Magnetization steps of spins 1 on a polyhedron of 4 triangles, 4 quadrilaterals and 4 hexagons

All 16 sites have spin s = 1. H = Σ J Sᵢ·Sⱼ over 26 bonds:
J = 1 on the path 1–2–…–16, 1–10, 1–11, 2–4, 3–13, 5–9, 5–13, 6–8, 7–16, 9–12, 12–15, 14–16
Bound the lowest energy E(S) of each total spin. With M the total Sᶻ, which M are provably the ground state's in H − hM?

Bounds on E(S) are rounded outwards (lower ones down, upper ones up), and the largest ε is rounded up. Gaps, steps and percentages come from the printed numbers.

The polarized state has E(16) = 26×1 = 26. A magnon Σ uᵢS⁻ᵢ lowers this by ε if εuᵢ = Σⱼ J sⱼ(uᵢ − uⱼ). Here Σⱼ J sⱼ is 3 on {1,2,3,4,6,7,8,10,11,14,15,16} and 4 on {5,9,12,13}, which leads to ε(ε − 2)(ε − 4)²(ε² − 4ε + 2)(ε² − 10ε + 22)(ε⁴ − 14ε³ + 68ε² − 130ε + 74)² = 0. The largest ε is the top root of ε² − 10ε + 22, just under 6.7321. With each spin split into 2s spins 1/2, magnons are bosons whose hard cores and SᶻSᶻ repulsion (J > 0) only raise the energy, so E(16 − k) ≥ 26 − 6.7321k, and ε is the saturation field.

For S = 14, split H − 6M into solvable pieces, whose minima add up to a lower bound. S(A) sums the spins on the sites A, and a ⊗ b → c gives the sizes of two spins and of their sum. M′ is a piece's own M:
  S₁·S₂ − 3M′ is least at 1 ⊗ 1 → 2: 1 − 3×2 = −5; likewise S₇·S₁₆
  S₅·S(4,6) − 3M′ is least at 1 ⊗ 2 → 2: −1 − 3×2 = −7; likewise S₉·S(8,10), S₁₂·S(11,15) and S₁₃·S(3,14)
  0.5 S(1,10,11)² − 3M′ is least at spin 2: 0.5×6 − 3×2 = −3; likewise S(2,3,4)², S(6,7,8)² and S(14,15,16)²
  S(5,12)·S(9,13) − 3M′ is least at 2 ⊗ 2 → 2: −3 − 3×2 = −9
The pieces' fields total 2×3 = 6 on every site. Subtract the squares' s(s+1) terms, 12. The sum is −2×5 − 4×7 − 4×3 − 9 − 12 = −71, so at M = S, E(S) ≥ −71 + 6S.

A moment bound minimizes ⟨H⟩ requiring only ⟨O†O⟩ ≥ 0 for spin polynomials O of a given degree, and that S² acts as S(S+1) in the moments used. From degree 2 it also uses two facts about a sector's lowest state: ⟨[H, Sᵢ·Sⱼ×Sₖ]⟩ = 0, and ⟨[O, [H, O]]⟩ ≥ 0 for O = Σ c Sᵢ·Sⱼ. At S = 14 the sizes are 20 (<0.1 s) and 986 (4 s) moments. Certified bounds on E(S), with the pieces retuned for each S:
S | multiplets | magnons ≥ | pieces ≥ | degree 1 ≥ | degree 2 ≥ | trial ≤
15 | 15 | 19.267 | 19.000 | 1.551 | 19.106 | 19.268
14 | 120 | 12.535 | 13.000 | −3.571 | 12.993 | 13.289
13 | 664 | 5.803 | 7.000 | −8.339 | 7.547 | 7.997
12 | 2820 | −0.929 | 1.000 | −12.755 | 2.600 | 3.287
11 | 9708 | −7.661 | −4.000 | −16.821 | −1.934 | −0.968
10 | 28,000 | −14.393 | −9.000 | −20.538 | −6.078 | −5.136
9 | 69,120 | −21.125 | −13.000 | −23.909 | −9.840 | −8.913
8 | 148,122 | −27.857 | −17.000 | −26.935 | −13.224 | −12.215
7 | 278,070 | −34.589 | −21.000 | −29.620 | −16.229 | −15.080
6 | 459,576 | −41.321 | −24.000 | −31.964 | −18.854 | −17.760
5 | 669,240 | −48.054 | −27.000 | −33.970 | −21.101 | −20.158
4 | 854,880 | −54.786 | −28.600 | −35.638 | −22.970 | −22.114
3 | 945,504 | −61.518 | −30.200 | −36.971 | −24.459 | −23.647
2 | 877,320 | −68.250 | −31.500 | −37.970 | −25.562 | −24.768
1 | 625,992 | −74.982 | −32.000 | −38.636 | −26.270 | −25.494
0 | 227,475 | −81.714 | −32.000 | −38.968 | −26.595 | −25.848

Relative to the spectrum's width, about 26 + 25.848 = 51.848, the worst gaps to the trial energies are 108% for magnons (at S = 0), 13% for pieces (at S = 5), 34% for degree 1 (at S = 15) and 2.2% for degree 2 (at S = 7).

M = S is lowest wherever its trial energy − hS is below the lower bound − hS′ of every other spin S′. That proves these steps below saturation:
  M = 14 between h = 13.289 − 7.547 = 5.742 and 19.267 − 13.289 = 5.978
  M = 15 between h = 19.268 − 13 = 6.268 and 26 − 19.268 = 6.732
The widest of these, at 15/16 of the full M, spans 6.9% of the saturation field. The table leaves M = 0, 1, 2, 3, 4, 5, 6, 7, 8, 9, 10, 11, 12 and 13 undecided.